Weighted cluster bounds for the Hubbard model on the honeycomb lattice with second-neighbour bonds at n = 1

Spin-½ electrons move on an infinite two-dimensional lattice with sites A and B in each cell. Each cell's bonds, with the far end's cell offset in brackets, are of two types:
  α (first neighbours): A–B, B–A(1,0), B–A(0,1), with t = 1
  β (second neighbours): A–A(1,0), B–B(1,0), A–A(0,1), B–B(0,1), A–A(1,−1), B–B(1,−1), with t = −0.3
Each site has nine bonds.

  H = −Σ_bonds t T_ij + Σ_sites U d_i,

with T_ij = Σ_σ (c†_iσ c_jσ + h.c.), n_i = n_i↑ + n_i↓ and d_i = n_i↑ n_i↓. Here U = 12. There is n = 1 electron per site, and e is the ground-state energy per site. How well do clusters of 2 to 8 sites, and stars, bound e from below?

Bounds are rounded outwards (lower ones down, upper ones up), and levels are rounded down unless marked “about”. Unless stated otherwise, gaps and percentages come from the printed numbers.

Single bonds. Sharing each site's terms equally among its bonds writes H − μ Σ n_i, with μ = 1, as a sum of two-site operators h.
  α, 3 per cell: h = −T_12 + (4/3)(d_1 + d_2) − (1/9)(n_1 + n_2). Its covalent and even ionic singlets form [[−2/9, −2], [−2, 10/9]]. With N = 0 to 4 electrons the lowest levels are 0, −10/9, 4/9 − (2/3)√10 ≥ −1.6638, 0 and 20/9.
  β, 6 per cell: h = 0.3 T_12 + (4/3)(d_1 + d_2) − (1/9)(n_1 + n_2). Its covalent and even ionic singlets form [[−2/9, 0.6], [0.6, 10/9]]. The levels are 0, −37/90, 4/9 − (1/15)√181 ≥ −0.4525, 0.7 and 20/9.
A cell has ⟨Σ n_i⟩ = 2, so e ≥ [3 × (−1.6638) + 6 × (−0.4525) + 1 × 2]/2 = −2.8532.

Stars. Give each site its own terms, with μ = 6, and half of each of its bonds. Its neighbours then enter through a single orbital 2, with hopping ½√(Σt²).
  Σt² = 3 × 1² + 6 × 0.3², so h = −√0.885 T_12 + 12 d_1 − 6 n_1, with lowest levels 0, −6.1441, −3 − 0.1√1254 ≥ −6.5412, −6.1441 and 0 for N = 0 to 4.
So e ≥ [2 × (−6.5412) + 6 × 2]/2 = −0.5412.

Upper bounds come from trial states. Uncorrelated sites, filled at random so as to minimize just the on-site terms, have energy 0. A Hartree–Fock state (local spins up to 0.48, hardly any net spin) gives e ≤ −0.2465. Separate strips holding 13/18 of the bonds, in matrix-product states of bond dimension 120, give e ≤ −0.2639. A gap is the distance from a lower bound to −0.2639, relative to the energy 0.2639 gained over the uncorrelated sites.

Anderson's clusters. Averaging a ground state over the lattice's symmetries keeps its energy and gives equivalent terms equal means. All sites are equivalent. So if a cluster operator h has the same total coefficient, for each type of term, as one cell of H − μ Σ n_i, then 2e − 2μ = ⟨h⟩, which is at least the lowest level λ of h over all sectors of particle number and Sᶻ. Each bound has its own best μ, and a cluster's means refer to a mixture of the lowest states of h with the right density. The table gives the lower bound on e when each total is shared equally, and when the shares are optimized. Sites are named by position, so B10 is site B of cell (1,0).
row | sites | shape | bonds | largest sector | equal weights | optimized | gap | seconds
(a) | A00 B00 A01 | triangle | 2α 1β | 9 | −0.9543 | −0.8684 | 229% | <0.1
(b) | A00 B00 A01 A10 | complete graph | 3α 3β | 36 | −0.6171 | −0.5589 | 112% | 0.1
(c) | A01 B01 A10 B10 A11 | four triangles | 4α 4β | 100 | −0.6552 | −0.5437 | 106% | 0.2
(d) | A00 B00 A01 B01 A10 | five triangles | 4α 4β | 100 | −0.6400 | −0.4477 | 70% | 0.4
(e) | B00 A01 B01 A10 B10 A11 | eight triangles | 6α 6β | 400 | −0.5232 | −0.5232 | 98% | 0.2
(f) | A01 B01 A02 B10 A11 B11 | eight triangles | 5α 6β | 400 | −0.5776 | −0.3788 | 44% | 0.6
(g) | A00 B00 A01 B01 A10 B10 A11 | eleven triangles | 7α 8β | 1225 | −0.4998 | −0.4059 | 54% | 2
(h) | A01 B01 A02 B02 B10 A11 B11 | ten triangles | 6α 8β | 1225 | −0.5913 | −0.3722 | 41% | 9
(i) | A01 B01 A02 B02 B10 A11 B11 A12 | 14 triangles | 8α 10β | 4900 | −0.5024 | −0.3670 | 39% | 17
(j) | A01 B01 A02 A10 B10 A11 B11 A20 | 13 triangles | 7α 10β | 4900 | −0.5620 | −0.3575 | 35% | 18
With equal weights (c), (d), (h), (i) and (j) each lose to some smaller cluster. Optimized, (d) with 5 sites beats every equal-weight row. At equal size, optimized (f) beats (e), (h) beats (g) and (j) beats (i) despite having fewer bonds.

Number the sites as listed, from 1. Row (a) has bonds α 12 23, β 13. Its optimized weights, at μ = 2.7, round to
  h = −3(T_12 + T_23)/2 + 1.8 T_13 + 20.14(d_1 + d_3)/2 + 3.86 d_2 − 5.42(n_1 + n_3)/2 + 0.02 n_2.
With 0, 1, 2, … electrons the lowest levels are about 0.00, −4.51, −7.127, −7.137, −4.51, 3.29, 13.20. The proved minimum gives e ≥ [−7.1370 + 2.7 × 2]/2 = −0.8685. A separate certificate, not shown, has less rounded coefficients, and its own minimum over all particle numbers gives −0.8684.

Row (d) has bonds α 12 23 25 34, β 13 15 24 35. Its optimized weights, at μ = 5.81, round to
  h = −1.36(T_12 + T_25)/2 − 1.19 T_23 − 0.45 T_34 + 1.07(T_13 + T_35)/2 + 0.15 T_15 + 0.58 T_24 + 1.76(d_1 + d_5)/2 + 13.25 d_2 + 8.75 d_3 + 0.24 d_4 − 0.69(n_1 + n_5)/2 − 6.53 n_2 − 4.36 n_3 − 0.04 n_4.
The levels are about 0.00, −7.12, −11.57, −12.06, −12.493, −12.520, −12.40, −11.99, −11.49, −6.74, 0.76. The proved minimum gives e ≥ [−12.5201 + 5.81 × 2]/2 ≥ −0.4501. A separate certificate with less rounded coefficients gives −0.4477.

Row (f) has bonds α 12 23 25 45 56, β 13 15 24 26 35 46. Its optimized weights, at μ = 5.31, round to
  h = −1.88(T_12 + T_23 + T_45 + T_56)/4 − 1.12 T_25 + 0.17(T_13 + T_46)/2 + 1.63(T_15 + T_24 + T_26 + T_35)/4 + 1.56(d_1 + d_3 + d_4 + d_6)/4 + 22.44(d_2 + d_5)/2 − 0.33(n_1 + n_3 + n_4 + n_6)/4 − 10.29(n_2 + n_5)/2.
The levels are about 0.00, −6.27, −10.87, −11.07, −11.23, −11.368, −11.378, −11.21, −11.02, −10.64, −10.24, −4.65, 2.76. The proved minimum gives e ≥ [−11.3780 + 5.31 × 2]/2 = −0.3790. A separate certificate with less rounded coefficients gives −0.3788.

Row (h) has bonds α 12 23 26 34 56 67, β 13 16 24 25 27 36 47 57. In its certificate, at μ = 5.52, h is the sum over rows of the coefficient times the average of the operators.
operators | equal share | mean at equal shares (uncertified) | optimized coefficient, rounded
T_ij on α bonds, total −3:
  T_12 | 1/6 | 0.93 | −0.49
  T_23 | 1/6 | 0.44 | −0.54
  T_26 | 1/6 | 0.39 | −1.06
  T_34 | 1/6 | 0.94 | −0.05
  T_56 | 1/6 | 0.75 | −0.43
  T_67 | 1/6 | 0.70 | −0.43
T_ij on β bonds, total 1.8:
  T_13 | 1/8 | −0.04 | 0.12
  T_16 | 1/8 | −0.04 | 0.34
  T_24 | 1/8 | −0.03 | 0.16
  T_25 | 1/8 | −0.06 | 0.35
  T_27 | 1/8 | −0.07 | 0.35
  T_36 | 1/8 | −0.07 | 0.39
  T_47 | 1/8 | −0.14 | 0
  T_57 | 1/8 | −0.01 | 0.09
d_i, total 24:
  d_1 | 1/7 | 0.03 | 0.53
  d_2 | 1/7 | 0.06 | 11.6
  d_3 | 1/7 | 0.05 | 1.04
  d_4 | 1/7 | 0.03 | 0
  d_5 | 1/7 | 0.02 | 0.38
  d_6 | 1/7 | 0.07 | 10.07
  d_7 | 1/7 | 0.02 | 0.38
n_i, total −11.04:
  n_1 | 1/7 | 1.00 | −0.28
  n_2 | 1/7 | 1.00 | −5.36
  n_3 | 1/7 | 1.00 | −0.4
  n_4 | 1/7 | 1.00 | 0
  n_5 | 1/7 | 0.99 | −0.19
  n_6 | 1/7 | 1.01 | −4.62
  n_7 | 1/7 | 0.99 | −0.19
The levels are about 0.00, −6.13, −10.54, −11.02, −11.34, −11.61, −11.785, −11.786, −11.786, −11.72, −11.55, −11.20, −10.57, −5.26, 1.92. The proved minimum gives e ≥ [−11.7863 + 5.52 × 2]/2 ≥ −0.3732. A separate certificate with less rounded coefficients gives −0.3722. Equal weights let ⟨T_34⟩ exceed ⟨T_26⟩ by 0.55, and the optimum brings both to about 0.47.

Reweighting (h) gains 0.2191, or 67% of its gap at equal weights. By the unrounded bounds of separate runs, reweighting only T_ij gives 14% of that gain, only d_i gives 8% and only n_i gives under 1%. Reweighting all but T_ij gives 31%, all but d_i gives 16% and all but n_i gives 46%.

The gap 0.1083 of (h) splits among the terms of H by the difference of their uncertified means:
term | coefficient per site | mean in the bound | in the best trial state | part of the gap
T_ij on α bonds | −1.5 | 0.466 | 0.338 | 0.192
T_ij on β bonds | 0.9 | −0.062 | −0.009 | 0.048
d_i | 12 | 0.032 | 0.021 | −0.132

Result: −0.3575 ≤ e ≤ −0.2639, a gap of 35%. The lower bound comes from row (j), by a separate certificate that is not shown. The best mean-field energy found, −0.2465, is too high by 0.0174 to 0.1110.